Lattice gas on the Shastry–Sutherland lattice, with a hard core, V₃, V₄ and V₆

The infinite Shastry–Sutherland lattice has sites (1,−2), (−2,−1), (2,1), (−1,2), repeated with periods (6,0) and (0,6), with metric R² = x² + y². Each site has an occupation n = 0 or 1, and H = Σ V nᵢnⱼ, counting each pair once, with couplings labelled by symmetry class. No two particles may form a pair of class 1 or 2.

class | R² | example | pairs per site
1 | 8 | (4,−1) to (2,1) | 1/2
2 | 10 | (2,1) to (−1,2) | 2
3 | 20 | (−2,−1) to (2,1) | 1
4 | 32 | (1,−2) to (5,2) | 1/2
6 | 36 | (−4,1) to (2,1) | 2

Bound the least energy per site E₀ at each density θ from 0 to close packing, for (V₃, V₄, V₆) = (−3, 1, 1), (12, 7, 2), (3, 2, 1), (10, 8, 7), (4, 1, 1), (6, 3, 4) and (4, 1, 3).

With spatial averages θ = ⟨n⟩ and P = ⟨nᵢnⱼ⟩, the energy per site is E = V₃P₃ + (1/2)V₄P₄ + 2V₆P₆. An inequality that holds in every state of a small cluster can be averaged over all the cluster's symmetry images. That makes it a linear constraint on these moments in any configuration, periodic or not. Below, a, b, c, … are the values on a cluster's sites, in order, and brackets give the classes of their pairs. Coexisting domains of two structures attain the chord between their points (θ, E). Kanamori's method proves a chord to be E₀ by writing E minus the chord as a sum of nonnegative terms.

For (−3, 1, 1), E = −3P₃ + (1/2)P₄ + 2P₆. A search of periodic cells suggests these structures, with moments (θ, P₃, P₄, P₆):
I: the empty lattice; (0, 0, 0, 0); E = 0
II: particles only where x − y ≡ 1, 11 mod 12 (8-site cell); (1/4, 1/4, 0, 0); E = −3/4
III: particles only where y ≡ 1, 5 mod 9 (12-site cell); (1/3, 1/6, 1/3, 1/6); E = 0

On the triangle a (1,−2), b (−1,2), c (1,4) [bc excluded; ab in class 3; ac in 6], the integer N = b+c−a has ⟨N⟩ = θ and ⟨N²⟩ = 3θ − 2P₃ − 2P₆, so N(N−1) ≥ 0 gives L₁ = θ − P₃ − P₆ ≥ 0.
Chord I–II is exact, as E + 3θ = 3L₁ + (1/2)P₄ + 5P₆ ≥ 0.
On the triangle a (1,−2), b (−1,2), c (5,2) [ab in 3; ac in 4; bc in 6], (b+c−a)(b+c−a−1) ≥ 0 gives L₂ = θ − P₃ − P₄ + P₆ ≥ 0.
On the rhombus a (1,−2), b (4,−1), c (2,1), d (5,2) [ab, ac, bc, bd, cd excluded; ad in 4], N = a+b+c+d has ⟨N⟩ = 4θ and ⟨N²⟩ = 4θ + 2P₄, so (N−1)(N−2) ≥ 0 gives L₃ = 1 − 4θ + P₄ ≥ 0.
Chord II–III is exact, as E − (9θ − 3) = (1/2)L₁ + (5/2)L₂ + 3L₃ ≥ 0.
On the sites of L₂, (a+b−c)(a+b−c−1) ≥ 0 gives L₄ = θ + P₃ − P₄ − P₆ ≥ 0.
Also 1/3 − θ = (1/6)L₂ + (1/3)L₃ + (1/6)L₄, so III is close-packed.

So at chemical potential μ the ground state has θ = 1/4 for −3 < μ < 9. A linear program at fixed θ also bounds E₀, starting from the range that the one-site moment leaves each term alone (Fréchet's inequalities). The table gives its bound at the θ of II and III as larger clusters are admitted, and the worst gap there, relative to |E| = 3/4 of II.

θ | 1/4 | 1/3 | gap
each term alone (Fréchet) | −3/4 | −1 | 133%
plus L on ≤ 3 sites | −3/4 | −1 | 133%
plus L on ≤ 4 sites | −3/4 | 0 | 0

For (12, 7, 2), E = 12P₃ + (7/2)P₄ + 4P₆. The candidates are:
I: θ = 0, E = 0
IV: particles only where 4x + 3y ≡ 1, 17, 20, 28 mod 30 (20-site cell); (1/5, 0, 0, 0); E = 0
V: particles only where y ≡ 1, 8 mod 12 (8-site cell); (1/4, 0, 0, 1/8); E = 1/2
III: θ = 1/3, E = 23/6

Chord I–IV is exact, as E = 12P₃ + (7/2)P₄ + 4P₆ ≥ 0.
On a (1,−2), b (2,1), c (−1,2), d (5,2), e (1,4) [ab, bc, bd, be, ce excluded; ac, de in 3; ad in 4; ae, cd in 6], N = a+b+c+d+e has ⟨N⟩ = 5θ and ⟨N²⟩ = 5θ + 4P₃ + 2P₄ + 4P₆, so (N−1)(N−2) ≥ 0 gives L₅ = 1 − 5θ + 2P₃ + P₄ + 2P₆ ≥ 0.
Chord IV–V is exact, as E − (10θ − 2) = 2L₅ + 8P₃ + (3/2)P₄ ≥ 0.
On the square a (1,−2), b (−2,−1), c (2,1), d (−1,2) [ab, ac, bd, cd excluded; ad, bc in 3], N = a+b+c+d has ⟨N⟩ = 4θ and ⟨N²⟩ = 4θ + 4P₃, so (N−1)(N−2) ≥ 0 gives L₆ = 1 − 4θ + 2P₃ ≥ 0.
On (4,−1), (−1,2), (1,4) [bc excluded; ab, ac in a further class 5, with R² = 34], (b+c−a)(b+c−a−1) ≥ 0 gives θ − 2P₅ ≥ 0. On a (1,−2), b (−2,−1), c (2,1), d (−1,2), e (1,4) [ab, ac, bd, cd, ce, de excluded; ad, bc in 3; be in 5; ae in 6], N = a+b+c+d+e has ⟨N⟩ = 5θ and ⟨N²⟩ = 5θ + 4P₃ + 2P₆ + 2P₅, so (N−1)(N−2) ≥ 0 gives 1 − 5θ + 2P₃ + P₆ + P₅ ≥ 0. Adding these two with weights 1 and 2 cancels P₅ and leaves L₇ = 2 − 9θ + 4P₃ + 2P₆ ≥ 0.
Chord V–III is exact, as E − (40θ − 19/2) = (7/2)L₃ + 2L₆ + 2L₇ ≥ 0.
So θ = 1/5 for 0 < μ < 10 and θ = 1/4 for 10 < μ < 40. At θ = 1/3 the linear program's bound, with Fréchet's inequalities always kept, drops from 23/6 to 8/3 without L₃. No other single L matters there.

For (3, 2, 1), E = 3P₃ + P₄ + 2P₆. The candidates are:
I: θ = 0, E = 0
IV: θ = 1/5, E = 0
V: θ = 1/4, E = 1/4
VI: particles only at (7,−8), (13,−8), (−2,−7), (−7,−4), (5,−4), (−2,−1), (10,−1), (−10,1), (2,1), (−5,4), (7,4), (−10,7), (−1,8), (5,8), (−8,11), (10,11), (−4,13), (2,13), with periods (24,0), (0,24) (64-site cell); (9/32, 7/64, 1/8, 3/64); E = 35/64
VII: particles only where 4x + 3y ≡ 1, 2, 4, 5, 13, 23 mod 30 (20-site cell); (3/10, 3/20, 1/5, 1/20); E = 3/4
III: θ = 1/3, E = 7/6

Chord I–IV is exact, as E = 3P₃ + P₄ + 2P₆ ≥ 0.
Chord IV–V is exact, as E − (5θ − 1) = L₅ + P₃ ≥ 0.
On a (5,−4), b (1,−2), c (7,−2), d (−2,−1), e (2,1), f (−1,2), g (5,2), k (1,4), l (−2,5), m (4,5), add these lines, whose means follow the arrows:
  a + c − (b + d + e + g + m) − 2(f + k + l) → −9θ
  bf + de + em + gk − (ab + cg) → 2P₃
  el → P₄
  bk + dl + fg + lm → 4P₆
  dk + fm − (ae + ce) → 0, in class 5
  bl + gl − (ad + cm) → 0, in a further class 7, with R² = 58
Over 114 allowed states the least sum is −2, so L₈ = 2 − 9θ + 2P₃ + P₄ + 4P₆ ≥ 0.
Chord V–VI is not proved: E − ((19/2)θ − 47/22) = (13/22)L₃ + (4/11)L₅ + (6/11)L₇ + (1/22)L₈ ≥ 0 falls 1/88 short, at moments (3/11, 1/11, 1/11, 1/22) for which no structure was found.
Chord VI–VII is exact, as E − ((65/6)θ − 5/2) = (5/6)L₃ + (2/3)L₇ + (1/6)L₈ ≥ 0.
Chord VII–III is exact, as E − ((25/2)θ − 3) = (1/3)L₂ + (4/3)L₃ + (5/6)L₇ ≥ 0.
So θ = 1/5 for 0 < μ < 5 and θ = 3/10 for 65/6 < μ < 25/2. This leaves out the structures next to an unproved chord. At θ = 1/3 the linear program's bound drops from 7/6 to 10/9 without L₂ and 5/6 without L₃. No other single L matters there.

For (10, 8, 7), E = 10P₃ + 4P₄ + 14P₆. The candidates are:
I: θ = 0, E = 0
IV: θ = 1/5, E = 0
VIII: particles only where 2x + 3y ≡ 1, 11, 16, 20 mod 24 (16-site cell); (1/4, 1/16, 1/8, 0); E = 9/8
VI: θ = 9/32, E = 9/4
VII: θ = 3/10, E = 3
III: θ = 1/3, E = 16/3

Chord I–IV is exact, as E = 10P₃ + 4P₄ + 14P₆ ≥ 0.
On a (−1,−4), b (5,−4), c (−5,−2), d (1,−2), e (7,−2), f (−2,−1), g (4,−1), k (2,1), l (−1,2), m (5,2), o (1,4), p (7,4), r (−2,5), s (4,5), t (5,8), add:
  −(a + p) − 2(f + g + k + l + o + s) − 3(d + m) → −20θ
  2(dl + fk + ks + mo) + ac + pt → 10P₃
  2dm + kr → 3P₄
  ab + al + cd + do + ep + fg + gs + lm + mt + op → 10P₆
  gl + go − (bk + ek) → 0, in class 5
  ds + fm − (cr + rt) → 0, in class 7
Over 786 allowed states the least sum is −4, so L₉ = 4 − 20θ + 10P₃ + 3P₄ + 10P₆ ≥ 0.
Chord IV–VIII is exact, as E − ((45/2)θ − 9/2) = (5/2)L₅ + (1/2)L₉ + 4P₆ ≥ 0.
Chord VIII–VI is not proved: E − (36θ − 87/11) = (3/11)L₃ + (12/11)L₅ + (7/11)L₇ + (29/11)L₈ ≥ 0 falls 3/88 short, at moments (3/11, 1/11, 1/11, 1/22) for which no structure was found.
Chord VI–VII is exact, as E − (40θ − 9) = L₃ + L₇ + 3L₈ ≥ 0.
Chord VII–III is exact, as E − (70θ − 18) = 6L₂ + 10L₃ + 4L₇ ≥ 0.
So θ = 1/5 for 0 < μ < 45/2 and θ = 3/10 for 40 < μ < 70. This leaves out the structures next to an unproved chord. At θ = 1/3 the linear program's bound drops from 16/3 to 13/3 without L₂ and 4 without L₃. No other single L matters there.

For (4, 1, 1), E = 4P₃ + (1/2)P₄ + 2P₆. The candidates are:
I: θ = 0, E = 0
IV: θ = 1/5, E = 0
IX: particles only at (2,−11), (−1,−4), (5,−4), (−8,−1), (10,−1), (2,1), (−13,2), (−5,4), (7,4), (13,4), (2,7), (−2,11), with periods (18,12), (−12,18) (52-site cell); (3/13, 0, 1/13, 1/26); E = 3/26
V: θ = 1/4, E = 1/4
III: θ = 1/3, E = 7/6

Chord I–IV is exact, as E = 4P₃ + (1/2)P₄ + 2P₆ ≥ 0.
On a (−2,−7), b (4,−7), c (−4,−5), d (2,−5), e (8,−5), f (−1,−4), g (5,−4), k (1,−2), l (7,−2), m (−2,−1), o (4,−1), p (10,−1), r (−4,1), s (2,1), t (8,1), u (−1,2), v (5,2), w (1,4), β (7,4), γ (−2,5), ζ (4,5), η (10,5), κ (2,7), ξ (8,7), add:
  −(b + p + r + κ) − 2(e + g + l + u + w + γ) − 4(d + k + m + t + v + ζ) − 10(o + s) → −60θ
  4(do + ms + ot + sζ) + 2(be + ep + gk + ku + lv + rγ + vw + γκ) → 32P₃
  2(dm + eo + sγ + tζ) → 8P₄
  3(ds + mo + oζ + st) + 2(bo + de + et + mγ + op + rs + sκ + γζ) + ab + cr + pη + κξ → 32P₆
  gs + ls + ou + ow − (bf + fr + pβ + βκ) → 0, in class 5
  bs + or + oκ + ps − (ar + bc + pξ + ηκ) → 0, in a further class 8, with R² = 68
  2(bp + rκ) − 2(gu + lw) → 0, in a further class 9, with R² = 72
Over 24,840 allowed states the least sum is −12, so L₁₀ = 3 − 15θ + 8P₃ + 2P₄ + 8P₆ ≥ 0.
Chord IV–IX is exact, as E − ((15/4)θ − 3/4) = (1/4)L₁₀ + 2P₃ ≥ 0.
Chord IX–V is exact, as E − (7θ − 3/2) = (1/2)L₅ + (1/2)L₇ + P₃ ≥ 0.
Chord V–III is exact, as E − (11θ − 5/2) = (1/2)L₃ + L₇ ≥ 0.
So θ = 1/5 for 0 < μ < 15/4, θ = 3/13 for 15/4 < μ < 7 and θ = 1/4 for 7 < μ < 11. At θ = 1/3 the linear program's bound drops from 7/6 to 1 without L₃. No other single L matters there.

For (6, 3, 4), E = 6P₃ + (3/2)P₄ + 8P₆. The candidates are:
I: θ = 0, E = 0
IV: θ = 1/5, E = 0
VIII: θ = 1/4, E = 9/16
VII: θ = 3/10, E = 8/5
III: θ = 1/3, E = 17/6

Chord I–IV is exact, as E = 6P₃ + (3/2)P₄ + 8P₆ ≥ 0.
Chord IV–VIII is exact, as E − ((45/4)θ − 9/4) = (3/4)L₁₀ + 2P₆ ≥ 0.
On a (1,−2), b (−2,−1), c (4,−1), d (−4,1), e (2,1), f (−1,2), g (5,2), k (1,4), l (−2,5), m (4,5), o (−1,8), add:
  3o + d − l − 2g − 3(f + k) − 4(c + e + m) − 6b − 7a → −30θ
  4em + 3(af + be) + gk − 3dl → 8P₃
  2ag − 2el → 0, in class 4
  4(bc + cm) + 3(ak + bl) + 2de → 16P₆
  2(ad + bk) − dk − 3mo → 0, in class 5
  4am + al + bg − 3(do + eo) → 0, in class 7
  3bm − 3go → 0, in class 9
Over 123 allowed states the least sum is −7, so L₁₁ = 7 − 30θ + 8P₃ + 16P₆ ≥ 0.
Chord VIII–VII is exact, as E − ((83/4)θ − 37/8) = (2/3)L₇ + (3/2)L₈ + (1/24)L₁₁ ≥ 0.
Chord VII–III is exact, as E − (37θ − 19/2) = (10/3)L₂ + (29/6)L₃ + (7/3)L₇ ≥ 0.
So θ = 1/5 for 0 < μ < 45/4, θ = 1/4 for 45/4 < μ < 83/4 and θ = 3/10 for 83/4 < μ < 37. At θ = 1/3 the linear program's bound drops from 17/6 to 29/12 without L₂ and 62/27 without L₃. No other single L matters there.

For (4, 1, 3), E = 4P₃ + (1/2)P₄ + 6P₆. The candidates are:
I: θ = 0, E = 0
IV: θ = 1/5, E = 0
X: particles only at (4,−7), (−1,−4), (7,−2), (2,1), (14,1), (−7,2), (−2,5), (−5,10), with periods (6,12), (24,−6) (36-site cell); (2/9, 0, 1/6, 0); E = 1/12
VIII: θ = 1/4, E = 5/16
VII: θ = 3/10, E = 1
III: θ = 1/3, E = 11/6

Chord I–IV is exact, as E = 4P₃ + (1/2)P₄ + 6P₆ ≥ 0.
Chord IV–X is exact, as E − ((15/4)θ − 3/4) = (1/4)L₁₀ + 2P₃ + 4P₆ ≥ 0.
Chord X–VIII is exact, as E − ((33/4)θ − 7/4) = (1/2)L₇ + (1/4)L₁₀ + 3P₆ ≥ 0.
Chord VIII–VII is exact, as E − ((55/4)θ − 25/8) = (1/3)L₇ + (1/2)L₈ + (5/24)L₁₁ ≥ 0.
Chord VII–III is exact, as E − (25θ − 13/2) = (8/3)L₂ + (19/6)L₃ + (5/3)L₇ ≥ 0.
So θ = 1/5 for 0 < μ < 15/4, θ = 2/9 for 15/4 < μ < 33/4, θ = 1/4 for 33/4 < μ < 55/4 and θ = 3/10 for 55/4 < μ < 25. At θ = 1/3 the linear program's bound drops from 11/6 to 3/2 without L₂ and 40/27 without L₃. No other single L matters there.

The searches whose results were kept took 2 s.